Electrons at fillings 1/6, 1/3 and 1/2 of graphene's N = 3 Landau level, above a metal gate

Spin-polarized electrons on the infinite plane are confined to graphene's N = 3 Landau level, with ν particles per flux quantum. Lengths are in magnetic lengths ℓ, and energies in e²/ℓ. A metal plane at distance 0.6 gives each charge an opposite image. The pair potential is v(r) = 1/r − 1/√(r² + 1.44), with transform v̂(k) = 2π(1 − exp(−1.2k))/k. The level's form factor is F = 1 − (5/4)x + (1/4)x² − (1/96)x³, with x = k². We bound ε, the least interaction energy per particle less the uniform mean field, in this projected model.

Bounds are rounded outwards: lower ones and their terms down, and upper ones (the trial states' energies) up. Gaps and percentages come from the printed numbers.

The guiding centres Rⱼ have a structure factor s = ⟨|Σⱼ exp(ik·Rⱼ)|²⟩/N ≥ 0, averaged over angles and without the mean density's peak. Write x = k² and [f] = ∫s f exp(−x/2) dx. A particle has on average aₘ = 2ν − 2(−1)ᵐ + [Lₘ] ≥ 0 partners of relative angular momentum m, with Laguerre's Lₘ(x). The statistics make aₘ = 0 for even m. With U = (1 − (5/4)x + (1/4)x² − (1/96)x³)² v̂/(4π), ε = ε₀ + [U]/2, where ε₀ = −½∫U exp(−x/2) dx = −0.13583, rounded down. Since s ≥ 0, any W ≤ U has [W] ≤ [U]. A certificate is a W whose moment the constraints bound from below. Interval arithmetic proves each inequality for all x > 0.

Those are the pair constraints. For three-fermion operators O, ⟨O†O + OO†⟩ ≥ 0 gives matrix conditions on the same unknowns. T2 is for a pair with odd m and a hole with angular momentum j about it, up to some m + j. Its diagonal is aₘ/4 + [ψ] ≥ 1, where ψ = 2(i!/(i + l)!) xˡ Lᵢ⁽ˡ⁾(x)² exp(−x/2), i = min(m, j) and l = |m − j|. T1 is for three particles, up to some total angular momentum, and starts with 3a₁ + a₃ ≥ 16 − 16/(3ν).

ν = 1/6. Use T2 for m = 5 and j = 3, with ψ = (1/10)x²(10 − 10x + (5/2)x² − (1/6)x³)² exp(−x/2).
W = 0.0666L₀ + 0.0268L₂ + 0.0184L₃ + 0.0354L₄ + 0.034725L₅ + 0.0189L₆ + 0.0038L₇ + 0.0041ψ = 0.204625 − 0.564025x + 1.00495x²/2 − 1.01825x³/6 + 0.625525x⁴/24 − 0.227925x⁵/120 + 0.0455x⁶/720 − 0.0038x⁷/5040 + 0.0041ψ ≤ U

x | 0.5 | 1.1 | 2 | 4.1 | 7.2 | 10 | 15
U | 0.07695 | 0.00255 | 0.09826 | 0.09236 | 0.2056 | 1.469 | 1.430
W | 0.03110 | 0.00245 | 0.09007 | 0.09234 | 0.2046 | 1.468 | 1.166

So [W] = 0.18565 − 0.40925ν + 0.0184a₃ + 0.0337a₅ + 0.0038a₇ + 0.0041(a₅/4 + [ψ] − 1), and ε ≥ −0.13583 + 0.05872 = −0.07711.

ν = 1/3. Use T2 for m = 3 and j = 2, with ψ = (2/3)x(3 − 3x + (1/2)x²)² exp(−x/2). The optimum with pair constraints alone violates it, with a₃/4 + [ψ] = 0.846.
W = 0.051L₀ + 0.0184L₂ + 0.01635L₃ + 0.0293L₄ + 0.0248L₅ + 0.0123L₆ + 0.0013L₇ + 0.021ψ = 0.15345 − 0.40995x + 0.70305x²/2 − 0.67305x³/6 + 0.3833x⁴/24 − 0.1259x⁵/120 + 0.0214x⁶/720 − 0.0013x⁷/5040 + 0.021ψ ≤ U

x | 0.5 | 1 | 2 | 4.9 | 8.3 | 15
U | 0.07695 | 0.00004 | 0.09826 | 0.02544 | 0.6013 | 1.430
W | 0.03770 | −0.00008 | 0.07638 | 0.02522 | 0.6008 | 1.380

So [W] = 0.1581 − 0.3069ν + 0.0111a₃ + 0.0248a₅ + 0.0013a₇ + 0.021(a₃/4 + [ψ] − 1), and ε ≥ −0.13583 + 0.02790 = −0.10793.

ν = 1/2. Use T2 for m = 5 and j = 1, with ψ = (1/60)x⁴(5 − x)² exp(−x/2). The optimum with pair constraints alone violates it, with a₅/4 + [ψ] = 0.657.
W = 0.0039L₀ + 0.0015L₂ + 0.007L₄ + 0.008475L₅ + 0.0047L₆ + 0.0001L₇ + 0.0339ψ = 0.025675 − 0.102275x + 0.20085x²/2 − 0.21025x³/6 + 0.123375x⁴/24 − 0.038775x⁵/120 + 0.0054x⁶/720 − 0.0001x⁷/5040 + 0.0339ψ ≤ U

x | 0.5 | 1.1 | 2 | 4 | 7.4 | 10 | 16.2
U | 0.0770 | 0.0025 | 0.0983 | 0.1010 | 0.2626 | 1.469 | 0.5297
W | −0.0039 | 0.0023 | 0.0448 | 0.0158 | 0.2619 | 1.351 | 0.5074

So [W] = 0.05095 − 0.05135ν + 0.0001a₇ + 0.0339(a₅/4 + [ψ] − 1), and ε ≥ −0.13583 + 0.01263 = −0.12320.

Upper bounds come from Hartree–Fock states. Uniform occupation gives νε₀, and each density wave adds its direct energy less its exchange. Each crystal starts as named and is iterated towards self-consistency, which changes its pattern where marked. Two crystals that converged poorly are left out.

State | ν = 1/6 | ν = 1/3 | ν = 1/2
uniform occupation | −0.0226 | −0.0452 | −0.0679
stripes | −0.0553 (period 6.2) | −0.0822 (period 6.5) | −0.0988 (period 6.8)
triangular Wigner crystal | −0.0627 | – | −0.0790
triangular crystal of 2-particle bubbles | −0.0582 | −0.0799 | −0.0804
triangular crystal of 4-particle bubbles | −0.0621 (relaxed to another pattern) | −0.0771 | −0.0951
triangular crystal of 3-particle bubbles | – | −0.0872 | −0.0930
triangular crystal of 5-particle bubbles | – | −0.0628 | −0.0927

Optimized lower bounds follow, first from the pair constraints up to a given m, and last with one group of them left out.

Constraints | ν = 1/6 | ν = 1/3 | ν = 1/2 | Time
s ≥ 0 alone | −0.1359 | −0.1359 | −0.1359 | –
m ≤ 1 | −0.1359 | −0.1359 | −0.1359 | 0.1 s
m ≤ 3 | −0.1359 | −0.1359 | −0.1359 | 0.09 s
m ≤ 5 | −0.1151 | −0.1265 | −0.1338 | 0.09 s
m ≤ 7 | −0.0777 | −0.1094 | −0.1278 | 0.07 s
m ≤ 11 | −0.0756 | −0.1093 | −0.1263 | 0.07 s
m ≤ 15 | −0.0755 | −0.1091 | −0.1263 | 0.1 s
m ≤ 19 | −0.0752 | −0.1091 | −0.1263 | 0.1 s
pairs and T1 to 15 | −0.0752 | −0.1091 | −0.1117 | 0.3 s
pairs and T2 to 4 | −0.0752 | −0.1068 | −0.1253 | 0.1 s
pairs and T2 to 10 | −0.0751 | −0.1016 | −0.1140 | 0.4 s
pairs and T1 to 15 and T2 to 16 | −0.0747 | −0.1013 | −0.1105 | 1.5 s
m ≤ 19 without the statistics' zeros | −0.0754 | −0.1092 | −0.1270 | –
m ≤ 19 without aₘ ≥ 0 | −0.1341 | −0.1345 | −0.1348 | –

With gaps relative to the best trial state's gain over uniform occupation:
At ν = 1/6, −0.0747 ≤ ε ≤ −0.0627 (30%); T1 and T2 close 4.0% of the gap that pairs leave.
At ν = 1/3, −0.1013 ≤ ε ≤ −0.0872 (34%); T1 and T2 close 36% of the gap that pairs leave.
At ν = 1/2, −0.1105 ≤ ε ≤ −0.0988 (38%); T1 and T2 close 57% of the gap that pairs leave.

The first amplitudes at the relaxations' optima are uncertified, and 0 means under 0.0005.

m | 1 | 3 | 5 | 7
pseudopotential Vₘ | 0.0540 | 0.0542 | 0.0586 | 0.0195
ν = 1/6: aₘ with pair constraints | 0.01 | 0 | 0 | 0
with T1 and T2 | 0 | 0 | 0 | 0
in the best trial state | 0.004 | 0.05 | 0.28 | 0.81
ν = 1/3: aₘ with pair constraints | 1.61 | 0 | 0 | 0
with T1 and T2 | 1.36 | 0.33 | 0 | 1.72
in the best trial state | 1.51 | 0.60 | 0.45 | 0.94
ν = 1/2: aₘ with pair constraints | 2.26 | 1.08 | 0 | 3.49
with T1 and T2 | 1.94 | 1.32 | 0.83 | 3.06
in the best trial state | 2.13 | 1.36 | 1.42 | 1.74